Which operators carry a lower bound: 6 electrons in 5 orbitals of the molecule N=C(O)C=O with its C2–O3 bond stretched to 3.05 Å

The molecule C₂H₃NO₂ (SMILES N=C(O)C=O, with its heavy atoms numbered from the left), with its C2–O3 bond stretched from 1.33 to 3.05 Å. Bond lengths in Å: C2–C4 1.51. We keep 6 electrons in 5 atom-centred combinations of RHF/6-31G orbitals, and freeze the other 32. They are 1 = sp(C2→C4), 2 = sp(C4→C2), 3 = pz(O3), 4 = sp(C2→O3), 5 = p(O3→C2).

Let a_p and b_p remove an up and a down electron from orbital p, and E_pq = a_p†a_q + b_p†b_q. Then H = Σ h_pq E_pq + ½ Σ (pq|rs) (E_pq E_rs − δ_qr E_ps) is defined by these rounded integrals, with h_pq = h_qp and (pq|rs) = (qp|rs) = (rs|pq). Any others are set to zero. That can drop small repulsion integrals, apart from their mean field, which we add to h. With that and the rounding, this H is only a model of the active space. Energies are in millihartree.
h11 = −2105, h22 = −1762, h33 = −2495, h44 = −1848, h55 = −2445, h12 = −508, h14 = −142, h15 = 17, h24 = 75, h25 = 14, h45 = −42
(11|11) = 810, (11|22) = 498, (11|33) = 167, (11|44) = 561, (11|55) = 185, (22|22) = 805, (22|33) = 141, (22|44) = 336, (22|55) = 153, (33|33) = 772, (33|44) = 194, (33|55) = 656, (44|44) = 603, (44|55) = 217, (55|55) = 689
(12|12) = 13, (14|14) = 60, (24|24) = 7, (35|35) = 36, (45|45) = 4
(11|12) = 24, (11|14) = −18, (11|15) = −3, (11|24) = −7, (11|25) = −3, (11|45) = −15, (22|12) = 8, (22|14) = −24, (22|24) = −37, (22|25) = −7, (22|45) = −6, (33|12) = 2, (33|14) = 13, (33|15) = −2, (33|24) = 5, (44|12) = 4, (44|14) = 20, (44|24) = 19, (44|25) = −2, (44|45) = −10, (55|12) = 2, (55|14) = 13, (55|15) = −2, (55|24) = 5
(12|14) = −3, (12|24) = −3, (14|15) = −3, (14|24) = 4, (14|45) = 4

E₀ is the lowest energy of this finite-basis H for 6 electrons with total spin 0. ⟨H⟩ is linear in the moments γ_pq = ⟨E_pq⟩ and Γ(pq|rs) = ⟨E_pq E_rs⟩ − δ_qr γ_ps, the spin-free one- and two-electron reduced density matrices (RDMs). As H is real, we can take the state to be real, with γ_pq = γ_qp and Γ(pq|rs) = Γ(rs|pq) = Γ(qp|sr). Minimizing ⟨H⟩ over all values of the moments that meet a chosen set of necessary conditions is a semidefinite program, and gives a lower bound (the variational 2-RDM method, or bootstrap).

Our operators are the excitations E_pq, the triplet excitations M_pq = √6 b_p†a_q, the singlet pairs S_pq = b_q a_p + b_p a_q, the triplet pairs T_pq = √6 a_q a_p, the hole pairs S† and T†, and c_p = √2 a_p and c†. The square roots only clear fractions. Averaging a state over all directions of its spin leaves γ and Γ unchanged, so we always do so, for trial states too. Then γ and Γ determine the averages of our operators' products. Normal ordering gives
⟨M_pq†M_rs⟩ = 3δ_pr γ_qs − Γ(qp|rs) − 2Γ(qs|rp)
⟨S_pq†S_rs⟩ = Γ(pr|qs) + Γ(ps|qr)
⟨T_pq†T_rs⟩ = Γ(pr|qs) − Γ(ps|qr)
For holes, add 2δ_pq w_rs + 2δ_rs w_pq − δ_ps w_rq − δ_rq w_ps to each Γ(pq|rs), where w = δ − γ.

The N-representability conditions that we impose are:
- Sum rules, two for the number of electrons and one for the total spin: Σ γ_pp = 6, Σ_r Γ(pq|rr) = 5γ_pq and Σ_r Γ(pr|rq) = −γ_pq.
- Box bounds: 0 ≤ γ_pp ≤ 2, 0 ≤ Γ(pp|qq) ≤ 4, and any other γ is within ±1 and Γ within ±2.
- ⟨A†A⟩ ≥ 0 for each single operator A above.
- The square O†O has ⟨O†O⟩ ≥ 0 for every real combination O of the operators in a chosen basis, so that their moment matrix ⟨A†B⟩ is positive semidefinite. It has a block for each type of operator, and the constant 1 counts as type E. Complete blocks give the P (S, T), Q (S†, T†) and G (E, M) conditions.

This H is small enough to diagonalize, so we do that first. To make a trial state, we take the main kets of the exact lowest state, and optimize and round their amplitudes. This trial state, which we don't normalize, gives an upper bound. In its kets, pq creates the singlet pair a_p†b_q† + a_q†b_p†, and pp creates a_p†b_p†.
ψ = 50|12 33 45⟩ + 44|11 33 45⟩ + 41|22 33 45⟩ + 21|11 33 55⟩ + 21|12 33 55⟩ − 18|11 25 33⟩ + 15|22 33 55⟩ + 14|15 22 33⟩ + 11|12 33 44⟩ + 10|22 33 44⟩ + 9|11 33 44⟩ − 3|11 24 33⟩ + 2|14 22 33⟩ + 2|24 33 55⟩
Its energy is U ≈ −9067.083, and its correlation energy, counted from the determinant of its most occupied natural orbitals, is 123. The orbitals hold 1.07, 0.98, 2.00, 0.89 and 1.05 electrons, each rounded separately. By the gap we mean U minus the lower bound, and by a gain or loss a rise or fall of the lower bound. We also use E₀ to judge our progress and decide when to stop.

We start with all 111 operators in the basis. The bound is then −9068.843, and the gap is 1.760. Adding the T1 and T2 conditions as well, ⟨O†O + OO†⟩ ≥ 0 for every cubic O, would leave 0.923. The question is which of our operators the bound needs, if we let the gap grow to a limit of about 11. Choices are made before rounding, and ties or very near ties are broken arbitrarily. Gains, losses and computed bounds follow from the rounded gaps, so a very small gain or loss shows as zero. Moments, matrix entries, weights and other diagnostics are each rounded from unrounded values, so they can disagree in the last digits, or show as zero when small. Numbers are computed in floating point unless they are called proved. Proved bounds are rounded outwards, and the windows between them come from the printed numbers, as do percentages. By the minimizer we mean the optimal moments, taken near their analytic centre if they aren't unique.

Leaving aside the smallest blocks:
block | operators | gap without it | gap with no other block
E | 26 | 34.7 | 62.2
M | 25 | 2.561 | 185.6
S | 15 | 3.29 | 901
S† | 15 | 8.88 | 781
T | 10 | 1.760 | 1608
T† | 10 | 1.858 | 1535

The dual solution is a certificate: it writes ⟨H⟩ as the bound plus nonnegative terms, such as weighted squares. A term's slack is its value in ψ, so the slacks add up to the gap and show where the bound, or ψ, falls short. In a tight certificate, an operator's square can therefore have a large weight only if the operator nearly annihilates ψ. A certificate's split into squares isn't unique, so squares that we quote in different places can come from different splits.

These are some of the certificate's main squares:
weight | operator | slack
580 | E22 − 0.31 E21 + 0.3 E12 − 1.3 + … | 0.33
285 | E11 + 0.47 E44 − 0.43 E12 − 1.34 + … | 0.18
106 | M22 + 0.49 M12 + 0.42 M11 − 0.21 M21 + … | 0.18
88 | S12† + 0.6 S22† + 0.59 S11† − 0.17 S24† + … | 0.32
57 | E44 + 0.57 E14 − 0.34 E55 − 0.69 + … | 0.21
22 | M11 + 0.65 M21 − 0.52 M12 + 0.29 M54 + … | 0.17
14 | S12 + 0.99 S14 − 0.92 S11 − 0.72 S44 + … | 0.08
The operator E22 − E21 takes an electron from the antibonding combination of sp(C4→C2) and sp(C2→C4), φ2 − φ1 (where φ_p is orbital p), which holds only 0.07 electrons. So its square averages to only 0.090 in ψ, against 1.4 for E22 alone.
The operator E11 − E12 takes an electron from the antibonding combination of sp(C2→C4) and sp(C4→C2), φ1 − φ2, which holds only 0.07 electrons. So its square averages to only 0.10 in ψ, against 1.6 for E11 alone.
The operator M22 + M12 puts an electron into the bonding combination of sp(C4→C2) and sp(C2→C4), φ2 + φ1, which already holds 1.99 electrons. So its square averages to only 0.066 in ψ, against 1.7 for M22 alone.

We first remove the whole of blocks T, c and c†, which leaves a gap of 1.760. We then try removing each operator in turn, and drop E13, E23, E31, E32, E33, E34, E35, E43, E53, M13, M23, M31, M32, M33, M34, M35, M42, M43, M52, M53, M55, S13, S23, S33, S34, S35, S13†, S23†, T14†, T23† and T25†, which add little. That leaves a gap of 1.788. From here we remove one operator at a time. Removing an operator is like adding an infinite ε to its diagonal entry in the moment matrix. As ε grows, the bound falls at the rate Z, the operator's diagonal entry in the certificate's Gram matrix. But Z shrinks as other operators take over, at first over the range r = −Z/(dZ/dε). So Zr is a rough guide to the loss. It is usually too low, and far too low if the others can't take over fully. One extra solve gives Z and r for every operator, from the interior-point solver's Hessian on the central path at a barrier weight of gap/200. The first time, we try every removal by solving again. After that we try the four with the least Zr, five at random, and those that lost least when last tried. We take the one that loses least, and the tables show it with a random sample of the others that we tried.

With 60 operators left, the gap is 1.788. We try 60 removals, and show 6.
operator | Z | r | Zr | loss
E42 | 5.7 | 0.016 | 0.091 | 0.213
E51 | 3.2 | 0.021 | 0.067 | 0.121
E55 | 5.0 | 0.0048 | 0.024 | 0.021
S25 | 1.9 | 0.013 | 0.025 | 0.027
S24† | 6.8 | 0.013 | 0.088 | 0.117
T12† | 7.6 | 0.0017 | 0.013 | 0.086
We remove E55, which counts the electrons in p(O3→C2).

With 59 operators left, the gap is 1.809. We try 16 removals, and show 6.
operator | Z | r | Zr | loss
S15 | 1.7 | 0.022 | 0.037 | 0.079
S25 | 2.1 | 0.019 | 0.040 | 0.114
S55† | 80 | 0.013 | 1.0 | 72.3
T12† | 8.0 | 0.0016 | 0.013 | 0.080
T13† | 8.5 | 0.018 | 0.15 | 0.116
T24† | 0.046 | 0.61 | 0.028 | 0.028
We remove T24†, which puts a triplet pair into sp(C4→C2) and sp(C2→O3). That makes M22 matter more: its loss rises from 0.489 to 0.682.
The new minimizer has γ44 = 0.897 (0.893 in ψ) and γ14 = 0.159 (0.155 in ψ; coefficient −284 in ⟨H⟩, counting every term with this moment). For A = T45†, B = T15† and C = T24†,
⟨A†A⟩ = 6 − 3γ44 − 3γ55 + Γ(44|55) − Γ(45|54) = 0.14105
⟨A†B⟩ = −3γ14 + Γ(14|55) − Γ(15|54) = −0.4237, ⟨B†B⟩ = 6 − 3γ11 − 3γ55 + Γ(11|55) − Γ(15|51) = 1.2748
⟨A†C⟩ = 3γ25 + Γ(24|45) − Γ(25|44) = −0.260, ⟨B†C⟩ = Γ(12|54) − Γ(14|52) = 0.881, ⟨C†C⟩ = 6 − 3γ22 − 3γ44 + Γ(22|44) − Γ(24|42) = 1.65
So O = A + 0.35B − 0.03C has ⟨O†O⟩ = −0.00079, against 0.00047 in ψ.

With 58 operators left, the gap is 1.837. We try 13 removals, and show 8.
operator | Z | r | Zr | loss
E12 | 102 | 0.036 | 3.7 | 4.88
E45 | 2.2 | 0.29 | 0.64 | 1.36
M24 | 1.1 | 0.023 | 0.025 | 0.035
M44 | 0.27 | 0.048 | 0.013 | 0.065
M45 | 1.0 | 0.023 | 0.023 | 0.080
M54 | 6.1 | 0.0047 | 0.029 | 0.046
S12 | 31 | 0.0027 | 0.084 | 0.745
S22 | 16 | 0.0018 | 0.029 | 0.062
We remove M24, which moves an electron from sp(C2→O3) to sp(C4→C2) and flips its spin.

Next we remove these, with the gap after each: M54 → 1.905; S22 → 1.956.

With 55 operators left, the gap is 1.956. We try 8 removals, and show 5.
operator | Z | r | Zr | loss
M41 | 0.042 | 0.74 | 0.031 | 0.054
S15 | 1.3 | 0.031 | 0.040 | 0.067
S44 | 10 | 0.013 | 0.13 | 1.43
S55 | 1.0 | 0.036 | 0.036 | 0.094
T12† | 5.5 | 0.0029 | 0.016 | 0.049
We remove T12†, which puts a triplet pair into sp(C2→C4) and sp(C4→C2).
The new minimizer has Γ(15|24) = 0.036 (0.006 in ψ; coefficient 0 in ⟨H⟩). For A = T12†, B = T45† and C = T15†,
⟨A†A⟩ = 6 − 3γ11 − 3γ22 + Γ(11|22) − Γ(12|21) = 0.004
⟨A†B⟩ = Γ(14|25) − Γ(15|24) = −0.029, ⟨B†B⟩ = 6 − 3γ44 − 3γ55 + Γ(44|55) − Γ(45|54) = 0.140
⟨A†C⟩ = −3γ25 + Γ(11|25) − Γ(12|51) = 0.048, ⟨B†C⟩ = −3γ14 + Γ(14|55) − Γ(15|54) = −0.422, ⟨C†C⟩ = 6 − 3γ11 − 3γ55 + Γ(11|55) − Γ(15|51) = 1.27
So O = A + B + 0.3C has ⟨O†O⟩ = −0.024, against 0.0031 in ψ.

With 54 operators left, the gap is 2.005. We try 9 removals, and show 8.
operator | Z | r | Zr | loss
E54 | 8.0 | 0.19 | 1.5 | 1.48
M15 | 0.90 | 0.037 | 0.033 | 0.106
M25 | 0.93 | 0.037 | 0.034 | 0.086
M41 | 0.040 | 0.72 | 0.029 | 0.046
S11 | 19 | 0.011 | 0.21 | 0.862
S25 | 1.7 | 0.023 | 0.039 | 0.090
S55 | 1.0 | 0.038 | 0.038 | 0.093
S35† | 168 | 0.0015 | 0.25 | 0.895
We remove M41, which moves an electron from sp(C2→C4) to sp(C2→O3) and flips its spin.

With 53 operators left, the gap is 2.051. We try 10 removals, and show 5.
operator | Z | r | Zr | loss
M14 | 5.9 | 0.16 | 0.94 | 0.870
S15 | 1.5 | 0.025 | 0.038 | 0.064
S25 | 1.9 | 0.022 | 0.042 | 0.087
S34† | 4.1 | 0.036 | 0.15 | 0.901
T13† | 5.6 | 0.029 | 0.16 | 0.166
We remove S15, which takes a singlet pair from sp(C2→C4) and p(O3→C2).
The new minimizer has Γ(25|52) = −0.505 (−0.47 in ψ; coefficient 0 in ⟨H⟩), Γ(25|55) = −0.088 (−0.074 in ψ; coefficient 0 in ⟨H⟩), Γ(12|55) = 1.027 (1.012 in ψ; coefficient 4 in ⟨H⟩), Γ(11|55) = 1.140, Γ(15|51) = −0.505, Γ(15|52) = −0.548, Γ(15|55) = 0.045, Γ(22|55) = 1.020 and Γ(55|55) = 0.160. For O = S25 − 0.8 S15 + 0.7 S55,
⟨O†O⟩ = [Γ(22|55) + Γ(25|52)] + 0.64[Γ(11|55) + Γ(15|51)] + 0.98Γ(55|55) − 1.6[Γ(12|55) + Γ(15|52)] + 2.8Γ(25|55) − 2.24Γ(15|55) = 0.515 + 0.406 + 0.157 − 0.766 − 0.246 − 0.101 = −0.035, against 0.027 in ψ.

Next we remove these, with the gap after each: S55 → 2.139; T15† → 2.146; T45† → 2.146; S25 → 2.161; M25 → 2.226; M45 → 2.321; M15 → 2.342; M44 → 2.403.

With 44 operators left, the gap is 2.403. We try 13 removals, and show 7.
operator | Z | r | Zr | loss
M21 | 11 | 0.016 | 0.18 | 0.309
M22 | 128 | 0.042 | 5.4 | 1.66
M51 | 0.24 | 2.0 | 0.48 | 0.83
S11 | 23 | 0.014 | 0.32 | 1.40
S45 | 0.27 | 0.38 | 0.10 | 0.506
S15† | 0.37 | 0.41 | 0.15 | 0.288
S34† | 4.9 | 0.026 | 0.13 | 5.73
We remove S15†, which puts a singlet pair into sp(C2→C4) and p(O3→C2). That makes the constant matter more: its loss rises from 14.84 to 20.82.
The new minimizer has Γ(14|41) = −0.51 (−0.46 in ψ; coefficient 60 in ⟨H⟩) and γ44 = 0.898 (0.893 in ψ). For A = S44†, B = S14†, C = S45† and D = S15†,
⟨A†A⟩ = 4 − 4γ44 + 2Γ(44|44) = 0.498
⟨A†B⟩ = −2γ14 + 2Γ(14|44) = −0.278, ⟨B†B⟩ = 2 − γ11 − γ44 + Γ(11|44) + Γ(14|41) = 0.446
⟨A†C⟩ = −2γ45 + 2Γ(44|45) = −0.746, ⟨B†C⟩ = −γ15 + Γ(14|45) + Γ(15|44) = 0.009, ⟨C†C⟩ = 2 − γ44 − γ55 + Γ(44|55) + Γ(45|54) = 1.75
⟨A†D⟩ = 2Γ(14|54) = 0.028, ⟨B†D⟩ = −γ45 + Γ(11|45) + Γ(14|51) = −0.268, ⟨C†D⟩ = −γ14 + Γ(14|55) + Γ(15|54) = −0.01, ⟨D†D⟩ = 2 − γ11 − γ55 + Γ(11|55) + Γ(15|51) = 0.52
So O = A + 0.8B + 0.4C + 0.3D has ⟨O†O⟩ = −0.040, against 0.028 in ψ.

With 43 operators left, the gap is 2.691. We try 10 removals, and show 5.
operator | Z | r | Zr | loss
E52 | 1.9 | 0.061 | 0.12 | 1.06
E54 | 9.4 | 0.64 | 6.0 | 9.26
S14 | 17 | 0.019 | 0.32 | 0.43
S22† | 41 | 0.014 | 0.57 | 1.05
T13† | 2.1 | 0.011 | 0.023 | 0.116
We remove T13†, which puts a triplet pair into sp(C2→C4) and pz(O3).
The new minimizer has Γ(14|33) = 0.24 (0.31 in ψ; coefficient 26 in ⟨H⟩) and Γ(13|34) = −0.10 (−0.15 in ψ; coefficient 0 in ⟨H⟩). For A = T13† and B = T34†,
⟨A†A⟩ = 6 − 3γ11 − 3γ33 + Γ(11|33) − Γ(13|31) = 0
⟨A†B⟩ = 3γ14 + Γ(13|34) − Γ(14|33) = 0.14, ⟨B†B⟩ = 6 − 3γ33 − 3γ44 + Γ(33|44) − Γ(34|43) = 0.00
So O = A − B has ⟨O†O⟩ = −0.28, against 0 in ψ.

Next we remove S24, which leaves a gap of 2.987.

With 41 operators left, the gap is 2.987. We try 9 removals, and show 6.
operator | Z | r | Zr | loss
E11 | 421 | 0.0069 | 2.9 | 34.4
E14 | 42 | 0.040 | 1.7 | 14.12
M21 | 11 | 0.013 | 0.14 | 0.23
S14 | 4.7 | 0.035 | 0.16 | 0.67
S45 | 0.42 | 0.37 | 0.16 | 0.46
S25† | 0.75 | 0.37 | 0.28 | 0.44
We remove M21, which moves an electron from sp(C2→C4) to sp(C4→C2) and flips its spin. That makes S12† matter more: its loss rises from 2.83 to 10.95.
The new minimizer has γ22 = 0.978 (0.985 in ψ). For A = M12, B = M11, C = M21 and D = M22,
⟨A†A⟩ = 3γ22 − 2Γ(11|22) − Γ(12|21) = 1.1460
⟨A†B⟩ = 3γ12 − 3Γ(11|12) = 1.3432, ⟨B†B⟩ = 3γ11 − 3Γ(11|11) = 1.7020
⟨A†C⟩ = −3Γ(12|12) = −1.1863, ⟨B†C⟩ = −3Γ(11|12) = −1.5399, ⟨C†C⟩ = 3γ11 − 2Γ(11|22) − Γ(12|21) = 1.4043
⟨A†D⟩ = −3Γ(12|22) = −1.4102, ⟨B†D⟩ = −Γ(11|22) − 2Γ(12|21) = −1.6529, ⟨C†D⟩ = 3γ12 − 3Γ(12|22) = 1.4729, ⟨D†D⟩ = 3γ22 − 3Γ(22|22) = 1.744
So O = A − 0.94B − 0.85C + 0.63D has ⟨O†O⟩ = −0.0092, against 0.0053 in ψ.

With 40 operators left, the gap is 3.22. We try 12 removals, and show 8.
operator | Z | r | Zr | loss
E12 | 85 | 0.072 | 6.1 | 16.53
E52 | 2.5 | 0.067 | 0.17 | 0.97
M12 | 40 | 0.011 | 0.44 | 1.26
S14 | 10 | 0.082 | 0.82 | 1.00
S45 | 0.50 | 0.35 | 0.18 | 0.40
S25† | 0.73 | 0.50 | 0.37 | 0.55
S34† | 4.2 | 0.037 | 0.16 | 7.34
S45† | 7.6 | 0.27 | 2.1 | 7.87
We remove S45, which takes a singlet pair from sp(C2→O3) and p(O3→C2).
The new minimizer has Γ(44|44) = 0.037 (0.042 in ψ), Γ(44|45) = 0.199 (0.188 in ψ; coefficient −20 in ⟨H⟩), Γ(44|55) = 0.86 and Γ(45|54) = 0.85. For O = S44 − 0.2 S45,
⟨O†O⟩ = 2Γ(44|44) + 0.04[Γ(44|55) + Γ(45|54)] − 0.8Γ(44|45) = 0.0740 + 0.0684 − 0.1592 = −0.0168, against 0.0011 in ψ.

With 39 operators left, the gap is 3.62. We try 16 removals, and show 7.
operator | Z | r | Zr | loss
E14 | 33 | 0.028 | 0.92 | 13.69
M51 | 0.25 | 1.7 | 0.43 | 0.93
S11† | 59 | 0.019 | 1.1 | 5.30
S24† | 21 | 0.039 | 0.82 | 2.47
S25† | 0.86 | 0.44 | 0.38 | 0.57
S34† | 4.2 | 0.044 | 0.18 | 11.17
T34† | 2.3 | 0.12 | 0.28 | 1.47
We remove S25†, which puts a singlet pair into sp(C4→C2) and p(O3→C2). That makes the constant matter more: its loss rises from 26.7 to 40.4.
The new minimizer has Γ(12|45) = 0.42 (0.51 in ψ; coefficient 0 in ⟨H⟩) and Γ(14|41) = −0.51 (−0.46 in ψ; coefficient 60 in ⟨H⟩). For A = S14†, B = S24† and C = S25†,
⟨A†A⟩ = 2 − γ11 − γ44 + Γ(11|44) + Γ(14|41) = 0.439
⟨A†B⟩ = −γ12 + Γ(12|44) + Γ(14|42) = −0.517, ⟨B†B⟩ = 2 − γ22 − γ44 + Γ(22|44) + Γ(24|42) = 0.627
⟨A†C⟩ = Γ(12|45) + Γ(15|42) = 0.137, ⟨B†C⟩ = −γ45 + Γ(22|45) + Γ(24|52) = −0.306, ⟨C†C⟩ = 2 − γ22 − γ55 + Γ(22|55) + Γ(25|52) = 0.45
So O = A + B + 0.3C has ⟨O†O⟩ = −0.029, against 0.045 in ψ.

With 38 operators left, the gap is 4.19. We try 12 removals, and show 7.
operator | Z | r | Zr | loss
E52 | 3.8 | 0.12 | 0.46 | 8.51
M12 | 36 | 0.011 | 0.40 | 1.46
M51 | 0.12 | 2.8 | 0.34 | 0.68
S44 | 2.1 | 0.30 | 0.63 | 2.06
S22† | 31 | 0.054 | 1.7 | 7.38
S34† | 4.3 | 0.044 | 0.19 | 10.76
T34† | 2.4 | 0.12 | 0.29 | 1.35
We remove M51, which moves an electron from sp(C2→C4) to p(O3→C2) and flips its spin.
The new minimizer has Γ(12|15) = −0.03 (0.03 in ψ; coefficient 0 in ⟨H⟩) and γ22 = 0.977 (0.985 in ψ). For A = M12, B = M22 and C = M51,
⟨A†A⟩ = 3γ22 − 2Γ(11|22) − Γ(12|21) = 1.138
⟨A†B⟩ = −3Γ(12|22) = −1.413, ⟨B†B⟩ = 3γ22 − 3Γ(22|22) = 1.753
⟨A†C⟩ = −3Γ(12|15) = 0.08, ⟨B†C⟩ = −2Γ(12|25) − Γ(15|22) = 0.19, ⟨C†C⟩ = 3γ11 − 2Γ(11|55) − Γ(15|51) = 1.42
So O = A + 0.8B − 0.2C has ⟨O†O⟩ = −0.037, against 0.040 in ψ.

With 37 operators left, the gap is 4.87. We try 14 removals, and show 8.
operator | Z | r | Zr | loss
E21 | 72 | 0.031 | 2.2 | 15.49
M12 | 45 | 0.012 | 0.54 | 1.66
M14 | 6.3 | 0.76 | 4.8 | 2.67
M22 | 82 | 0.12 | 10 | 2.92
S11 | 55 | 0.024 | 1.3 | 1.93
S14† | 32 | 0.029 | 0.93 | 1.27
S35† | 130 | 0.0026 | 0.34 | 10.67
T34† | 2.1 | 0.088 | 0.18 | 0.99
We remove T34†, which puts a triplet pair into pz(O3) and sp(C2→O3).
The new minimizer has γ45 = 0.568 (0.555 in ψ; coefficient −84 in ⟨H⟩) and Γ(34|53) = −0.534 (−0.555 in ψ; coefficient 0 in ⟨H⟩). For A = T34† and B = T35†,
⟨A†A⟩ = 6 − 3γ33 − 3γ44 + Γ(33|44) − Γ(34|43) = 0.00
⟨A†B⟩ = −3γ45 + Γ(33|45) − Γ(34|53) = −0.068, ⟨B†B⟩ = 6 − 3γ33 − 3γ55 + Γ(33|55) − Γ(35|53) = 0
So O = A + B has ⟨O†O⟩ = −0.14, against 0 in ψ.

Next we remove T35†, which leaves a gap of 5.86.

With 35 operators left, the gap is 5.86. We try 9 removals, and show 8.
operator | Z | r | Zr | loss
E15 | 5.5 | 0.28 | 1.5 | 9.53
E52 | 3.8 | 0.20 | 0.76 | 17.23
M12 | 32 | 0.011 | 0.35 | 1.44
S14 | 7.1 | 0.11 | 0.78 | 1.16
S12† | 128 | 0.16 | 20 | 12.43
S24† | 14 | 0.024 | 0.34 | 1.66
S34† | 4.7 | 0.046 | 0.22 | 9.95
S35† | 128 | 0.0027 | 0.35 | 9.95
We remove S14, which takes a singlet pair from sp(C2→C4) and sp(C2→O3).
The new minimizer has Γ(14|44) = 0.05 (0.01 in ψ; coefficient 40 in ⟨H⟩) and Γ(14|24) = 0.022 (0.000 in ψ; coefficient 8 in ⟨H⟩). For A = S11, B = S44, C = S12 and D = S14,
⟨A†A⟩ = 2Γ(11|11) = 1.00
⟨A†B⟩ = 2Γ(14|14) = −0.032, ⟨B†B⟩ = 2Γ(44|44) = 0.07
⟨A†C⟩ = 2Γ(11|12) = 1.032, ⟨B†C⟩ = 2Γ(14|24) = 0.044, ⟨C†C⟩ = Γ(11|22) + Γ(12|21) = 1.15
⟨A†D⟩ = 2Γ(11|14) = 0.20, ⟨B†D⟩ = 2Γ(14|44) = 0.09, ⟨C†D⟩ = Γ(11|24) + Γ(12|41) = 0.02, ⟨D†D⟩ = Γ(11|44) + Γ(14|41) = 0.44
So O = A + B − 0.9C − 0.6D has ⟨O†O⟩ = −0.17, against 0.089 in ψ.

With 34 operators left, the gap is 7.02. We try 10 removals, and show 7.
operator | Z | r | Zr | loss
E25 | 4.2 | 0.19 | 0.80 | 6.17
M12 | 18 | 0.018 | 0.32 | 1.89
S11 | 2.6 | 0.065 | 0.17 | 0.07
S44 | 2.8 | 0.064 | 0.18 | 0.07
S22† | 55 | 0.077 | 4.2 | 11.90
S34† | 4.6 | 0.057 | 0.26 | 10.21
S44† | 15 | 0.046 | 0.69 | 13.40
We remove S11, which takes a singlet pair from sp(C2→C4).
The new minimizer has Γ(14|24) = 0.030 (0.000 in ψ; coefficient 8 in ⟨H⟩), Γ(14|14) = −0.023 (0.000 in ψ; coefficient 60 in ⟨H⟩), Γ(11|11) = 0.494, Γ(11|12) = 0.516, Γ(11|22) = 0.65, Γ(12|21) = 0.50 and Γ(44|44) = 0.031. For O = S44 + 0.9 S11 − 0.8 S12,
⟨O†O⟩ = 2Γ(44|44) + 1.62Γ(11|11) + 0.64[Γ(11|22) + Γ(12|21)] + 3.6Γ(14|14) − 3.2Γ(14|24) − 2.88Γ(11|12) = 0.062 + 0.800 + 0.736 − 0.083 − 0.096 − 1.486 = −0.067, against 0.15 in ψ.

Next we remove these, with the gap after each: S12 → 7.09; S44 → 7.09; S14† → 8.93; M14 → 9.58; M11 → 9.59.

With 28 operators left, the gap is 9.59. We try 9 removals, and show 5.
operator | Z | r | Zr | loss
E25 | 4.3 | 0.13 | 0.56 | 6.35
E54 | 9.5 | 1.0 | 10 | 35.3
M12 | 41 | 0.14 | 5.7 | 1.80
S24† | 3.9 | 0.15 | 0.59 | 0.91
S34† | 4.7 | 0.081 | 0.38 | 10.67
We remove S24†, which puts a singlet pair into sp(C4→C2) and sp(C2→O3). That makes the constant matter more: its loss rises from 66.5 to 144.5.

Every removal that we try now would take the gap past our limit, so we stop. A check of all the removals shows that the cheapest, of M12, would raise it to 12.21. We end with these 27 operators, for which the bound is −9077.58 and the gap is 10.50:
Block E: all but E13, E23, E31, E32, E33, E34, E35, E43, E53 and E55
Block M: M12, M22
Block S†: all but S13†, S14†, S15†, S23†, S24† and S25†

Losses don't add. Two operators that can stand in for each other lose more together than the sum, and two that need each other lose less. We try a random 40 of the 244 pairs that share an orbital or a block. These are the three that lose most relative to the sum, the two that lose least, and three more at random:
A | B | without A | without B | without both
E12 | S22† | 74.8 | 15.86 | 255.6
E15 | S45† | 11.63 | 10.98 | 21.4
E25 | S35† | 6.10 | 10.94 | 13.66
E45 | S35† | 13.84 | 10.94 | 92.9
E45 | S45† | 13.84 | 10.98 | 92.9
E51 | S35† | 14.75 | 10.94 | 17.63
E52 | M12 | 18.83 | 1.71 | 19.7
S33† | S44† | 71.9 | 11.50 | 83.4

For comparison, a greedy search upwards from an empty basis picks these, with the gap after each: S22† and S24† → 1721; S11†, S12† and S44† → 1343; S14† → 1165; c1, c2 and c4 → 991; E21 and E22 → 861; E14 → 744; E41, E44, E45 and E54 → 548; E42 → 481; E12 → 383; E11 → 264.2; the constant → 207.1; E15 → 165.2; E52 → 126.6; S33† and S55† → 42.4; E51 → 33.6; E24 → 24.03; E25 → 20.78.

The sum-of-squares certificate for the conditions that we chose, rounded to rational numbers and verified in exact arithmetic, proves E₀ ≥ −9077.58. These are some of its main squares:
weight | operator | slack
388 | E11 + 0.45 E44 + 0.4 E22 − 1.72 + … | 1.3
302 | E22 − 0.5 E21 + 0.29 E12 − 0.83 + … | 1.8
140 | E14 + 0.87 E24 − 0.28 E42 + 0.27 E41 + … | 2.6
104 | S12† + 0.83 S22† + 0.4 S11† + 0.08 S44† + … | 0.8
97 | E41 − 0.98 E42 − 0.26 E24 − 0.43 + … | 2.4
34 | M12 + 0.77 M22 | 0.3
The sum E11 + E22 counts the electrons in sp(C2→C4) and sp(C4→C2) together, and that number fluctuates much less than its parts: its variance is 0.050 in ψ, against 0.43 for E11 alone.

With the trial state, we have proved −9077.58 ≤ E₀ ≤ −9067.08, a window of 10.50, or 8.5% of ψ's correlation energy. Our earlier diagonalization gave E₀ ≈ −9068.01, so the lower bound is off by 9.57 and the upper by 0.93.